Two-dimensional H₂⁺ at a bond length of 10, odd in x: a moment bootstrap for the energy, and which identities to add

An electron moves in the xz plane around two fixed nuclei on the z axis: A, of charge 1, at z = −5, and B, of charge 1, at z = 5. Its distances are a from A and b from B. E is the lowest level that is odd in x. In atomic units, without the constant Coulomb energy between A and B,
  H = −∇²/2 + V, with V = −1/a − 1/b.
A large variational calculation gives E ≈ −0.326970 (computed), and the continuum for this symmetry starts at 0. The task is to prove a lower bound without a basis set.

The configurations are |a − b| ≤ 10 ≤ a + b. Let c = (a² + b² − 100)/(2ab), the cosine of the angle between the directions to A and B. The lowest state is unique and has no nodes beyond those that its symmetry forces, so it is χ times a function of a and b that is symmetric in a and b, where χ = x. As ∇²χ = 0, ∇²(χf) = χΔf, where Δf = ∇²f + 2∇χ·∇f/χ. Then
  |∇a|² = 1, |∇b|² = 1, ∇a·∇b = c, Δa = 3/a, Δb = 3/b.

Let ψ be the lowest state, ⟨X⟩ the mean of X with weight |ψ|², and g = ∇ ln(ψ/χ). For any function f, ⟨f(H − E)⟩ = 0, which after integrating by parts reads
  ⟨f|g|²/2 + f(V − E) − Δf/4⟩ = 0.
For any vector field Y, integrating by parts gives
  ⟨Y·g + div Y/2⟩ = 0,
where div includes the weight |χ|², so that div(h∇v) = ∇h·∇v + hΔv. Here Y and ∇f must stay bounded near the charges, have no jumps, and grow at most like a power, so that no boundary term is left. The bootstrap keeps a few of these identities, forgets that they come from a wave function, and allows any probability distribution of the configuration and of g that satisfies them. The bound is the lowest energy of any allowed distribution. An identity that this distribution already satisfies can't improve it alone. One that it violates may not either, if other distributions tie with it. To prove a bound, add the identities with multipliers, so that f and Y become sums. Completing the square in g gives
  ⟨f(V − E) − Δf/4 + div Y/2 − |Y|²/(2f)⟩ ≤ 0, provided that f ≥ 0.
So if the function in these brackets is nowhere negative with E₀ in place of E, then (E − E₀)⟨f⟩ ≥ 0, and E ≥ E₀. “Proved” means that this was verified rigorously for all configurations by Bernstein subdivision. Proved bounds are rounded down, and the gaps and their percentages come from the bounds and E as printed. Limits are for ε → 0⁺, and a vanishing probability can still add to a mean that is large there. The distributions are rounded, so they meet even the kept identities only to within about 3% of their terms.

Each round scans a list of 16 simple identities for single additions, taking each f with its matching Y. It also looks for groups, by adding all the identities up to some degree and, if they gain, dropping the least useful in turn. It sets aside additions that gain too little, are numerically doubtful, or would bring more than 6 new identities or 17 in all. Of the rest it keeps the one with the largest estimate of ln(old gap/new gap)/(n + 1), even if another has a better bound. Here n is the number of identities added, and the gap is to the computed E. Any other additions shown are picked afterwards, and only if their bounds are worse and don't nearly tie. The tests on the distributions also come afterwards, and play no part in the choice.

Start with (1) and (2):
  (1) f = 1: ⟨|g|²⟩/2 − ⟨1/a⟩ − ⟨1/b⟩ − E = 0.
  (2) Y = ∇a + ∇b: ⟨∇a·g⟩ + ⟨∇b·g⟩ + 3⟨1/a⟩/2 + 3⟨1/b⟩/2 = 0.
With f = 1 and Y = 0.67∇a + 0.67∇b, E ≥ −0.9 is proved, which leaves a gap of 0.57 to the computed E.
The allowed distribution with the lowest energy is about this one (computed), which no wave function has:
  probability 1 at a = 12, b = 2 (on the axis, on the side of B), with g = −0.67∇a − 0.67∇b
  probability 1.2ε at a = 10 + ε, b = ε (at B), with g = −0.67∇a − 0.67∇b

Round 1. Some of the candidate identities, tested on this distribution with E = −0.9:
  (3) f = a² + b²: ⟨(a² + b²)|g|²⟩/2 − 4 − ⟨a²/b⟩ − ⟨a⟩ − ⟨b²/a⟩ − ⟨b⟩ − E⟨a² + b²⟩ = 0.
    Here the left side is 133 − 4 − 192 − 12 − 0.3 − 2 + 133 ≈ 56.
  (4) Y = a²∇a + b²∇b: ⟨a²∇a·g⟩ + ⟨b²∇b·g⟩ + 5⟨a⟩/2 + 5⟨b⟩/2 = 0.
    Here the left side is −193 − 5 + 30 + 5 ≈ −163.
  (5) f = a + b: ⟨(a + b)|g|²⟩/2 − 3⟨1/a⟩/4 − 3⟨1/b⟩/4 − 2 − ⟨a/b⟩ − ⟨b/a⟩ − E⟨a + b⟩ = 0.
    Here the left side is 12.6 − 0.06 − 1.3 − 2.0 − 18.0 − 0.2 + 12.6 ≈ 3.6.
  (6) Y = a∇b + b∇a: ⟨b∇a·g⟩ + ⟨a∇b·g⟩ + 3⟨a/b⟩/2 + 3⟨b/a⟩/2 + ⟨c⟩ = 0.
    Here the left side is −2.7 − 16.1 + 27.0 + 0.3 + 1.0 ≈ 9.5.
  (7) Y = a∇a + b∇b: ⟨a∇a·g⟩ + ⟨b∇b·g⟩ + 4 = 0.
    Here the left side is −16.1 − 2.7 + 4.0 ≈ −14.8.
  (8) Y = a²∇b + b²∇a: ⟨b²∇a·g⟩ + ⟨a²∇b·g⟩ + 3⟨a²/b⟩/2 + 3⟨b²/a⟩/2 + ⟨ac⟩ + ⟨bc⟩ = 0.
    Here the left side is −5 − 193 + 288 + 0.5 + 12 + 2 ≈ 105.
Adding identities to those kept so far would give (computed):
  (5), (6) and (7): E ≥ −0.35
  (3), (4) and (8): E ≥ −0.34
Keep (3), (4) and (8). Leaving one of them out would give, for example (computed):
  (3) and (4) alone: E ≥ −0.43
With f = 1 + 0.037a² + 0.037b² and Y = (0.4 + 0.002a² + 0.028b²)∇a + (0.4 + 0.028a² + 0.002b²)∇b, E ≥ −0.3398 is proved, which leaves a gap of 0.013.
The allowed distribution with the lowest energy is about this one (computed), which no wave function has:
  probability 0.88 at a = 9.66, b = 1.99 (on the side of B), with g = −0.15∇a − 0.657∇b
  probability 0.12 at a = 13.6, b = 3.6 (on the axis, on the side of B), with g = −0.14∇a − 0.673∇b

Round 2. Some of the candidate identities, tested on this distribution with E = −0.3398:
  (7) as above.
    Here the left side is −2.21 − 1.48 + 4.00 ≈ 0.31.
  (9) f = ab: ⟨ab|g|²⟩/2 − 3⟨a/b⟩/4 − 3⟨b/a⟩/4 − ⟨a⟩ − ⟨b⟩ − ⟨c⟩/2 − E⟨ab⟩ = 0.
    Here the left side is 5.7 − 3.5 − 0.2 − 10.1 − 2.2 − 0.03 + 7.7 ≈ −2.6.
  (10) Y = ab∇a + ab∇b: ⟨ab∇a·g⟩ + ⟨ab∇b·g⟩ + ⟨a(4 + c)⟩/2 + ⟨b(4 + c)⟩/2 = 0.
    Here the left side is −6.5 − 15.7 + 20.8 + 4.5 ≈ 3.1.
  (5) as above.
    Here the left side is 2.94 − 0.07 − 0.36 − 2.00 − 4.73 − 0.21 + 4.18 ≈ −0.25.
  (11) f = a³ + b³: ⟨(a³ + b³)|g|²⟩/2 − 15⟨a⟩/4 − 15⟨b⟩/4 − ⟨a³/b⟩ − ⟨a²⟩ − ⟨b³/a⟩ − ⟨b²⟩ − E⟨a³ + b³⟩ = 0.
    Here the left side is 278 − 38 − 8 − 482 − 104 − 1 − 5 + 376 ≈ 16.
  (12) Y = a³∇b + b³∇a: ⟨b³∇a·g⟩ + ⟨a³∇b·g⟩ + 3⟨a³/b⟩/2 + 3⟨b³/a⟩/2 + 3⟨a²c⟩/2 + 3⟨b²c⟩/2 = 0.
    Here the left side is −5 − 758 + 724 + 2 + 25 + 2 ≈ −10.
  (13) Y = a³∇a + b³∇b: ⟨a³∇a·g⟩ + ⟨b³∇b·g⟩ + 3⟨a²⟩ + 3⟨b²⟩ = 0.
    Here the left side is −327 − 9 + 313 + 15 ≈ −8.
Adding identities to those kept so far would give (computed):
  (9) and (10): E ≥ −0.3348
  (11), (12) and (13): E ≥ −0.3348
  (5) and (7): E ≥ −0.3342
Keep (5) and (7). Leaving one of them out would give, for example (computed):
  (7) alone: E ≥ −0.3374
  (5) alone: E ≥ −0.3363
With f = 1 − 0.084a − 0.084b + 0.00685a² + 0.00685b² and Y = (0.3014 − 0.048a + 0.0024a² + 0.0022b²)∇a + (0.3014 − 0.048b + 0.0022a² + 0.0024b²)∇b, E ≥ −0.3343 is proved, which leaves a gap of 0.0073.
The allowed distribution with the lowest energy is about this one (computed), which no wave function has:
  probability 0.86 at a = 9.44, b = 2.78 (on the side of B), with g = −0.12∇a − 0.601∇b
  probability 0.14 at a = 13.8, b = 3.8 (on the axis, on the side of B), with g = −0.14∇a − 0.619∇b
  probability 0.084ε at a = 10 + ε, b = ε (at B), with g = −0.073∇a − 0.617∇b

Round 3. Some of the candidate identities, tested on this distribution with E = −0.3343:
  (6) as above.
    Here the left side is −0.60 − 6.29 + 6.40 + 0.44 + 0.09 ≈ 0.04.
  (9) as above.
    Here the left side is 6.3 − 3.2 − 0.2 − 10.1 − 2.9 − 0.04 + 10.0 ≈ −0.1.
  (10) as above.
    Here the left side is −7.5 − 19.0 + 20.8 + 6.0 ≈ 0.3.
Adding identities to those kept so far would give (computed):
  (6): E ≥ −0.3338
  (6), (9) and (10): E ≥ −0.3320
  (10): E ≥ −0.3339
Keep (6), (9) and (10). Leaving one of them out would give, for example (computed):
  (6) and (9) alone: E ≥ −0.3331
  (6) and (10) alone: E ≥ −0.3335
With f = 1 − 0.03a − 0.03b + 0.00664a² − 0.01ab + 0.00664b² and Y = (0.2915 − 0.042a + 0.034b + 0.00247a² − 0.004ab + 0.00213b²)∇a + (0.2915 + 0.034a − 0.042b + 0.00213a² − 0.004ab + 0.00247b²)∇b, E ≥ −0.3322 is proved, which leaves a gap of 0.0052.
One more round was tried, but did not end in a better proved bound.

With 10 identities, the gap is 0.91% of the first one, and 1.6% of the binding energy.